Ground-space overlaps and the gap of a spin-1 chain with a polarized valence bond

On an infinite chain with the spin-1 states |+⟩, |0⟩, |−⟩, Ω has amplitudes ⋯A(s₁)A(s₂)⋯, where
A(+) = [[0,3], [0,0]]
A(0) = [[1,0], [0,−2]]
A(−) = [[0,0], [−1,0]]
In H = Σhᵢ, each h projects 2 adjacent sites on the kernel of their density matrix in Ω. Bound the bulk gap Δ.

All bounds are rounded outwards (lower ones down, upper ones up). Percentages come from the printed bounds.

The entries of A(s₁)A(s₂) give the 2-site states that occur in Ω:
(1,1): −3|+−⟩ + |00⟩
(1,2): −6|+0⟩ + 3|0+⟩
(2,1): 2|0−⟩ − |−0⟩
(2,2): 4|00⟩ − 3|−+⟩
They span 4 of 9 dimensions. Products of length 2 span all 2×2 matrices and 3 sites have exactly 4 zero-energy states. So on any longer stretch those differ only by their end indices, and Ω is the infinite chain's only one.

Lower bounds. Let εₘ be the least nonzero level of m consecutive terms with open ends. Terms more than 1 apart commute, so their products are ≥ 0, and ‖h‖ ≤ 1. Squaring the block and adding its translates, as Knabe did, then gives Δ ≥ (mεₘ − 1)/(m − 1). Gosset and Mozgunov's weights j(m + 1 − j) on the terms give (28/27)(ε₆ − 3/28) at m = 6. A semidefinite program also finds a γ for which H² − γH splits into positive m-term pieces and positive distant products, so Δ ≥ γ.
m | largest matrix | εₘ ≥ | Knabe | Gosset–Mozgunov | unknowns in the program | γ | seconds
2 | 7 | 3/5 | 1/5 | 1/5 | 5 | 0.203 | 0.04
3 | 19 | 0.4976 | 0.2464 | 0.274 | 59 | 0.353 | 0.08
4 | 51 | 0.4538 | 0.271 | 0.302 | 525 | 0.3668 | 0.4
5 | 141 | 0.4296 | 0.287 | 0.313 | 4407 | 0.36808 | 20
6 | 393 | 0.4146 | 0.297 | 0.318 | – | not run | 0.4

The transfer map E(X) = ΣA(s)XA(s)ᵀ is [[1,9], [1,4]] on X₁₁,X₂₂ and −2 on X₁₂ (likewise transposed). From (x + 2)²(x² − 5x − 5) = 0 its top eigenvalue is λ = (5 + 3√5)/2, with left eigenvector L = diag(1, 4.854) and right R = diag(1, 0.5393). The next in modulus is −2, so the correlation length is 0.931.

Inner products of n-site ground states are entries of Eⁿ, here block by block:
E²: [[10,45], [5,25]]; 4
E³: [[55,270], [30,145]]; −8
E⁴: [[325,1575], [175,850]]; 16
E⁵: [[1900,9225], [1025,4975]]; −32
They fix δ = ‖G_XY G_YZ − G_XYZ‖, where G projects on the zero-energy states of adjacent stretches X, Y, Z. Following Fannes, Nachtergaele and Werner, cover the chain by blocks XY of m terms, s = |X| = |Z| sites apart. Each is at least εₘ(1 − G), and those projectors add up to an operator with gap at least 1 − 2δ. Averaging over the s placements gives Δ ≥ (s/m)εₘ(1 − 2δ):
2+1+2 sites: δ ≤ 0.364, Δ ≥ (2/2)·3/5·0.272 ≥ 0.163
2+2+2 sites: δ ≤ 0.117, Δ ≥ (2/3)·0.4976·0.766 ≥ 0.254
3+2+3 sites: δ ≤ 0.118, Δ ≥ (3/4)·0.4538·0.764 ≥ 0.260
3+3+3 sites: δ² = 1/625, δ ≤ 0.04, Δ ≥ (3/5)·0.4296·0.92 ≥ 0.237
4+3+4 sites: δ ≤ 0.0399, Δ ≥ (4/6)·0.4146·0.9202 ≥ 0.254
Nachtergaele's martingale method instead sorts an excitation by the leftmost site Z at which it leaves the ground space. If YZ has n sites and m terms, X is infinite and δ√n < 1, then Δ ≥ εₘ(1 − δ√n)²/m:
∞+2+1 sites: δ ≤ 0.125, δ√3 ≤ 0.217, Δ ≥ 3/5·0.783²/2 ≥ 0.183
∞+3+1 sites: δ ≤ 0.0427, δ√4 ≤ 0.086, Δ ≥ 0.4976·0.914²/3 ≥ 0.138
∞+4+1 sites: δ ≤ 0.0146, δ√5 ≤ 0.033, Δ ≥ 0.4538·0.967²/4 ≥ 0.106
∞+5+1 sites: δ ≤ 0.00499, δ√6 ≤ 0.013, Δ ≥ 0.4296·0.987²/5 ≥ 0.0837
∞+6+1 sites: δ ≤ 0.00171, δ√7 ≤ 0.005, Δ ≥ 0.4146·0.995²/6 ≥ 0.0684

One site has density matrix [[0.229,0,0], [0,0.542,0], [0,0,0.229]]. A single mode Σₓe^(ikx)(Oₓ − ⟨O⟩)Ω is orthogonal to Ω, so Δ is at most its energy f/S, where f and S are the Fourier sums over all x of ⟨O₀†HOₓ⟩ and of the connected Cₓ = ⟨O₀†Oₓ⟩. Cₓ and S come from unrounded values. Leaving out each O that repeats a bound:
O | ⟨O⟩ | C₀, C₁, C₂ | f | k | S | Δ ≤
Sᶻ | 0 | 0.458, −0.263, 0.0383 | 0.3647 − 0.3647 cos k | π | 1.073 | 0.680
|+⟩⟨+| | 0.229 | 0.177, −0.0525, 0.00766 | 0.1824 − 0.06264 cos k | π | 0.2996 | 0.818
|+⟩⟨0| | 0 | 0.542, −0.0783, 0.0267 | 0.5718 + 0.09603 cos k | π | 0.7795 | 0.611
|+⟩⟨−| | 0 | 0.229, 0, 0 | 0.396 − 0.0626 cos k | 0 | 0.229 | 1.46
|0⟩⟨+| | 0 | 0.229, −0.0783, 0.0267 | 0.234 − 0.0542 cos k | π | 0.467 | 0.618
|0⟩⟨0| | 0.542 | 0.248, 0.0525, −0.00766 | 0.365 + 0.114 cos k | π/3 | 0.306 | 1.38
Optimizing a plane wave of one tensor that replaces the A's on 1, 2, 3, 4, 5 sites (8, 24, 72, 216, 648 parameters, 3 s) gives Δ ≤ 0.3763, 0.36847, 0.36828, 0.36827, 0.36827 at k = π.

So 0.36808 ≤ Δ ≤ 0.36827, a width of 0.052% of the upper bound. Overlapping blocks reach 71% of the upper bound, and the martingale method 50%.